Random pinning in a harmonic square brush: the zero-point energy

Atoms of mass 1 on the infinite square brush (a square lattice of A sites, each with one B site hanging from it) have one displacement x each. An A site (1/2 of all) has 4 square bonds and 1 pendant bond, and a B site has 1 pendant bond. A bond costs ½K(x_i − x_j)², with K = 1 (square) and 3 (pendant), and each A site has a tether x². Independently, with probability 1/5, each tether is removed.
Bound the quantum ground-state energy per atom, e, with ħ = 1.

Bounds and ranges, including those in percent, are rounded outwards (lower ends down, upper ends up). Gaps and other percentages come from the printed bounds.

Let ξ = 1 or 0 be the factor on a tether's stiffness, so that ξ_k = ⟨ξᵏ⟩ = 0.8 for every k ≥ 1. With D the force-constant matrix in mass-weighted coordinates, e = ½ tr √D per atom. This is 1.123708 to 1.123709 if every ξ = 1, and 1.011757 to 1.011797 if every ξ = 0. It is jointly concave in the ξ's and, as a trace norm, jointly convex in their square roots. By Jensen's inequality, the uniform crystal with ξ = 0.8 gives e ≤ 1.1037, and that with ξ = 0.64 = ⟨√ξ⟩² gives e ≥ 1.0869. Raising one ξ lowers D^(−1/2), and with it the slope of e in any other, so e is also concave in the probability. Two pure domains thus give e ≥ 4/5 × 1.123708 + 1/5 × 1.011757 ≥ 1.1013.

At most μ₀ = 1 mode per atom can have ω > 0. The moments μ_k = tr Dᵏ per atom are sums over closed walks on the atoms. Staying has the weight (7 + 2ξ)/m on A and 3/m on B, and stepping along a bond −K/m. Using one tether j times brings a factor ξ_j:
μ₁ = 5 + ξ₁ = 5.8
μ₂ = 40 + 14ξ₁ + 2ξ₂ = 52.8
μ₃ = 362 + 186ξ₁ + 42ξ₂ + 4ξ₃ = 547.6
μ₄ = 3422 + 2320ξ₁ + 692ξ₂ + 16ξ₁² + 112ξ₃ + 8ξ₄ = 5937.84

Now 2e sums ω over the modes, and μ_k sums ω²ᵏ. By Hölder's inequality, e ≤ ½√(μ₀μ₁) ≤ 1.2042 and e ≥ ½√(μ₁³/μ₂) ≥ 0.9611. Polynomials that are nonnegative for ω ≥ 0 and have no odd power beyond ω, summed over the modes, do better:
(ω − 1.5)²(ω − 3.5)²(ω² + 10ω + 30.25) = ω⁶ − 34.25ω⁴ + 576.4375ω² − 1312.5ω + 833.765625 ≥ 0, so 2625e ≤ 833.765625μ₀ + 576.4375μ₁ − 34.25μ₂ + μ₃, or e ≤ 1.1110.
ω(ω − 2)²(ω − 3.5)²(596ω³ + 6556ω² + 25589ω + 37268) = 596ω⁸ − 20154ω⁶ + 246757.25ω⁴ − 1615775ω² + 1826132ω ≥ 0, so 3652264e ≥ 1615775μ₁ − 246757.25μ₂ + 20154μ₃ − 596μ₄, or e ≥ 1.0514.

Such polynomials with n double roots need the moments up to μ_2n, and the best roots are Gauss nodes. The moments are exact, from an expansion in the fluctuations of ξ with the listed number of terms.
n | μ_2n/μ_(2n−1) | terms | e ≥ | e ≤ | gap/upper bound | seconds from n − 1 to n
2 | 10.8 | 35 | 1.058 | 1.109 | 4.6% | 0.002
3 | 11.4 | 120 | 1.0959 | 1.1030 | 0.64% | 0.003
4 | 11.8 | 372 | 1.09936 | 1.10232 | 0.27% | 0.005
5 | 12.1 | 1100 | 1.10061 | 1.10193 | 0.12% | 0.008
6 | 12.3 | 3162 | 1.101566 | 1.101865 | 0.027% | 0.02
8 | 12.7 | 24778 | 1.101771 | 1.101841 | 0.0064% | 0.1
10 | 12.9 | 186304 | 1.101827 | 1.101838 | 0.0010% | 1
11 | 13.0 | 505932 | 1.101833 | 1.101838 | 0.00045% | 4
In all, 1.101833 ≤ e ≤ 1.101838.

The random mixture lies 0.045% to 0.048% above two pure domains. At other probabilities, with n = 12:
probability | μ₁ | μ₂ | e ≥ | e ≤ | excess over domains
0.1 | 5.9 | 54.4 | 1.112793 | 1.112795 | 0.024% to 0.026%
0.25 | 5.75 | 52 | 1.096340 | 1.096343 | 0.055% to 0.057%
0.5 | 5.5 | 48 | 1.068658 | 1.068672 | 0.084% to 0.088%
0.75 | 5.25 | 44 | 1.040527 | 1.040595 | 0.072% to 0.082%
0.9 | 5.1 | 41.6 | 1.023289 | 1.023468 | 0.02% to 0.06%